Chiral XY chain in the potential (1 − cos x) + 0.8(1 − cos 2x)

An infinite classical chain has planar spins at angles xᵢ, and H = Σ [W(xᵢ₊₁ − xᵢ) + V(xᵢ)], with W(d) = 1 − cos(d − a) and V(x) = (1 − cos x) + 0.8(1 − cos 2x). Bound the least energy per site, E₀, over all configurations and mean twists, for a = 35°, 70°, 95°, 115°, 150° and 160°.

Bounds are rounded outwards (lower ones down, upper ones up). Gaps come from the printed bounds.

Give the link from x to y the energy W(y − x) + (V(x) + V(y))/2 + u(y) − u(x). For any bounded u the last two terms telescope, so the cheapest link bounds E₀ from below. The symmetry (x, y) → (−y, −x) allows an odd u, so take u = Σ bₘ sin mx, with m = 1 to n. A linear program chooses the bₘ, and interval arithmetic on a refined grid, with a bound on the curvature between its points, proves each minimum. By periodicity only |y − x − a| ≤ π matters.

For a = 35°, the trial state, from a search of periodic ones, has every x = 0°. It gives E₀ ≤ 0.18085, while states with mean steps of 51.4° and 72° lie 391% and 548% higher (such comparisons use unrounded energies, and omit rivals with periods over 7 sites, which can lie closer or slightly lower). With u = 0 a cheapest link runs from about −9° to 9°, and changes sin x by 0.31, which a chain cannot do on average. Percentages are relative to the upper bound.

n | bₘ | lower bound | gap
0 | – | 0.0948 | 48%
1 | 0.58 | 0.18083 | 0.011%

For a = 70°, the trial state has every x = 0°. It gives E₀ ≤ 0.65798, while states with mean steps of 51.4° and 60° lie 55% and 64% higher. With u = 0 a cheapest link runs from about −17° to 17°, and changes sin x by 0.58.

n | bₘ | lower bound | gap
0 | – | 0.371 | 44%
1 | 0.95 | 0.65794 | 0.0061%

For a = 95°, the trial state has every x = 0°. It gives E₀ ≤ 1.08716, while states with mean steps of 51.4° and 60° lie 9.4% and 11% higher. With u = 0 a cheapest link runs from about −23° to 23°, and changes sin x by 0.78.

n | bₘ | lower bound | gap
0 | – | 0.667 | 39%
1 | 0.92 | 1.08420 | 0.27%
2 | 0.885, 0.052 | 1.08712 | 0.0037%

For a = 115°, the trial state takes x = 23.8°, 180°, 336.2° and repeats 360° further on, a mean step of 120°. It gives E₀ ≤ 1.26736, while states with mean steps of 102.9° and 90° lie 1.8% and 3.1% higher. With u = 0 a cheapest link runs from about −27° to 27°, and changes sin x by 0.91.

n | bₘ | lower bound | gap
0 | – | 0.953 | 25%
1 | 0.38 | 1.2440 | 1.8%
2 | 0.462, −0.039 | 1.2501 | 1.4%
3 | 0.0653, −0.0448, 0.1689 | 1.26691 | 0.036%

For a = 150°, the trial state takes x = 0°, 180° and repeats 360° further on, a mean step of 180°. It gives E₀ ≤ 1.13398, while states with mean steps of 154.3° and 144° lie 5.4% and 7.6% higher. With u = 0 a cheapest link runs from about 6° to 168°, and changes sin x by 0.10.

n | bₘ | lower bound | gap
0 | – | 1.0569 | 6.8%
1 | 0.07 | 1.0605 | 6.5%
2 | 0.03, −0.23 | 1.13285 | 0.10%

For a = 160°, the trial state takes x = 0°, 180° and repeats 360° further on, a mean step of 180°. It gives E₀ ≤ 1.06031, while states with mean steps of 154.3° and 144° lie 9.8% and 14% higher. With u = 0 a cheapest link runs from about 4° to 172°, and changes sin x by 0.069.

n | bₘ | lower bound | gap
0 | – | 1.0254 | 3.3%
1 | 0.05 | 1.0270 | 3.1%
2 | 0, −0.17 | 1.06030 | 0.00094%

The lower bounds took 3 s.